Relaxation rate of a facilitated spin chain

In equilibrium the sites of an infinite chain independently hold 0 or 1, with probabilities 1/3 and 2/3. Site i is redrawn at rate 1 if at least one of the sets {i − 1}, {i − 2, i + 1}, {i − 2, i + 2} and {i + 1, i + 2} holds only 1's, and is frozen otherwise. Bound the generator's gap Δ.

All bounds are rounded outwards (lower ones down, upper ones up). The percentage width comes from the printed bounds.

Minus the generator is H = Σhᵢ, where hᵢ = g(1 − average over site i), and the rate g depends on the context, which is written with a dot for that site. A site with 11 on its right is always mobile, so that string can spread to free any site, and only constants are invariant.

On 2 free sites (in parentheses) between fixed ones, the nonzero blocks of H are
00(00,01,10,11)11 (and 3 more with this spectrum): [[2,−2,0,0], [−1,3,0,−2], [0,0,2,−2], [0,−1,−1,2]]/3, characteristic polynomial x(x − 1)(3x² − 6x + 2), eigenvalues 0, (3 − √3)/3, 1, (3 + √3)/3
00(01,10,11)10 (and 2 more with this spectrum): [[2,0,−2], [0,2,−2], [−1,−1,2]]/3, eigenvalues 0, 2/3, 4/3
00(10,11)00 (and 1 more with this spectrum): [[2,−2], [−1,1]]/3, eigenvalues 0, 1
01(00,01,10,11)01 (and 6 more with this spectrum): [[4,−2,−2,0], [−1,3,0,−2], [−1,0,3,−2], [0,−1,−1,2]]/3, eigenvalues 0, 1 (×2), 2

On 3 free sites, the slowest blocks of H are
00(000,001,010,011,100,101,110,111)11: [[2,−2,0,0,0,0,0,0], [−1,3,0,−2,0,0,0,0], [0,0,2,−2,0,0,0,0], [0,−1,−1,4,0,0,0,−2], [0,0,0,0,4,−2,−2,0], [0,0,0,0,−1,3,0,−2], [0,0,0,0,−1,0,3,−2], [0,0,0,−1,0,−1,−1,3]]/3, characteristic polynomial x(x − 1)²(9x² − 21x + 8)(9x³ − 33x² + 32x − 6), eigenvalues 0, 0.245, (7 − √17)/6, 1 (×2), 1.25, …
01(000,001,010,011,100,101,110,111)00 (and 1 more with this spectrum): [[2,0,0,0,−2,0,0,0], [0,4,0,−2,0,−2,0,0], [0,0,4,−2,0,0,−2,0], [0,−1,−1,4,0,0,0,−2], [−1,0,0,0,3,0,−2,0], [0,−1,0,0,0,3,0,−2], [0,0,−1,0,−1,0,4,−2], [0,0,0,−1,0,−1,−1,3]]/3, characteristic polynomial x(x − 1)(81x⁶ − 648x⁵ + 2043x⁴ − 3216x³ + 2622x² − 1020x + 140), eigenvalues 0, 0.286, 0.742, 1, 1.23, …

Upper bounds. A test function Σₓe^(ikx)uₓ gives Δ ≤ f/S, its Dirichlet form over its variance, per site. Below, [w] is 1 where the string w occurs and 0 elsewhere. For u = [000000] at k = 0, f sums probability × rate × |change|² over one direction of each move that contributes: 00000(1→0)11 8/6561 × 1/3 × 1; 1(1→0)00000 4/2187 × 1/3 × 1. S is the Fourier sum of the covariances at all distances, and both come from unrounded values. The best few distinct bounds from each length of string, with k the best multiple of π/2 or π/3 for each u:
u | mean | covariance at distance 0, 1, … | k | S | f | Δ ≤
[0] | 1/3 | 2/9 | 0 | 2/9 | 148/729 | 74/81
[00] | 1/9 | 8/81, 2/81 | 0 | 4/27 | 100/729 | 25/27
[01] | 2/9 | 14/81, −4/81 | π | 22/81 | 208/729 | 104/99
[000] | 1/27 | 26/729, 8/729, 2/729 | 0 | 46/729 | 28/729 | 14/23
[101] | 4/27 | 92/729, −16/729, 8/729 | π | 140/729 | 152/729 | 38/35
[0000] | 1/81 | 80/6561, 26/6561, 8/6561, 2/6561 | 0 | 152/6561 | 20/2187 | 15/38
[00000] | 1/243 | 242/59049, 80/59049, 26/59049, 8/59049, … | 0 | 158/19683 | 20/6561 | 30/79
[000000] | 1/729 | 0.00137, 0.000455, 80/531441, 26/531441, … | 0 | 1444/531441 | 20/19683 | 135/361
Optimizing u on 2, 3, 7, 9 sites (2, 4, 64, 256 parameters, 0.5 s) gives Δ ≤ 0.856, 0.597, 0.251, 0.227 at k = 0.

Lower bounds. Let εₘ be the least nonzero level of m consecutive terms with the worst fixed boundary. Terms more than 2 apart commute, so their products are ≥ 0, and ‖h‖ ≤ 1. Squaring the block and adding its translates, as Knabe did, then gives Δ ≥ (mεₘ − 2²)/(m − 2), which no length below makes positive. More flexibly, a semidefinite program makes Σᵢⱼhᵢhⱼ/(m − |i − j|) − γΣhᵢ/m + Y⊗1 − 1⊗Y ≥ 0 on the block, where Y acts on the excited states of m − 1 terms, within each class of strings that they connect. Over all translates Y cancels and only distant products are missing, so H² ≥ γH and Δ ≥ γ.
m | largest matrix | εₘ ≥ | that boundary | unknowns in Y | γ | seconds
3 | 8 | 0.2454 | 00…11 | 77 | fails (≈ −0.11) | 0.05
4 | 16 | 0.1740 | 00…11 | 394 | 0.0671 | 0.1
5 | 32 | 0.1391 | 00…11 | 1774 | 0.0713 | 2
6 | 64 | 0.1197 | 00…11 | 7630 | 0.0715 | 80
7 | 128 | 0.1077 | 00…11 | – | not run | 0.1
8 | 256 | 0.0997 | 00…11 | – | not run | 0.7

What mattered at m = 5. Each version of that inequality is limited by a worst block state (uncertified), whose products at distance 0, 1, … add up to about the best γ, in units of its energy. With Y = 0 it has 19, 34, 28, 11, 8% of its energy on successive terms, whereas Y forces equal shares.
version | % of its energy in the leading contexts | products by distance | γ
Y = 0 | 00·11: 80, 01·11: 11, 11·11: 3, 01·01: 3, the rest: 3 | 1.000, −0.561, −0.665, 0.033, 0.001 | none
no products beyond distance 2 | 00·11: 85, 11·11: 4, 11·10: 2, 01·01: 2, the rest: 7 | 1.0000, −0.6650, −0.3243 | 0.0107
full | 00·11: 91, 01·01: 2, 11·11: 2, 01·11: 1, the rest: 4 | 1.0000, −0.6707, −0.2945, 0.0349, 0.0017 | 0.0713

So 0.0715 ≤ Δ ≤ 0.227, a width of 69% of the upper bound.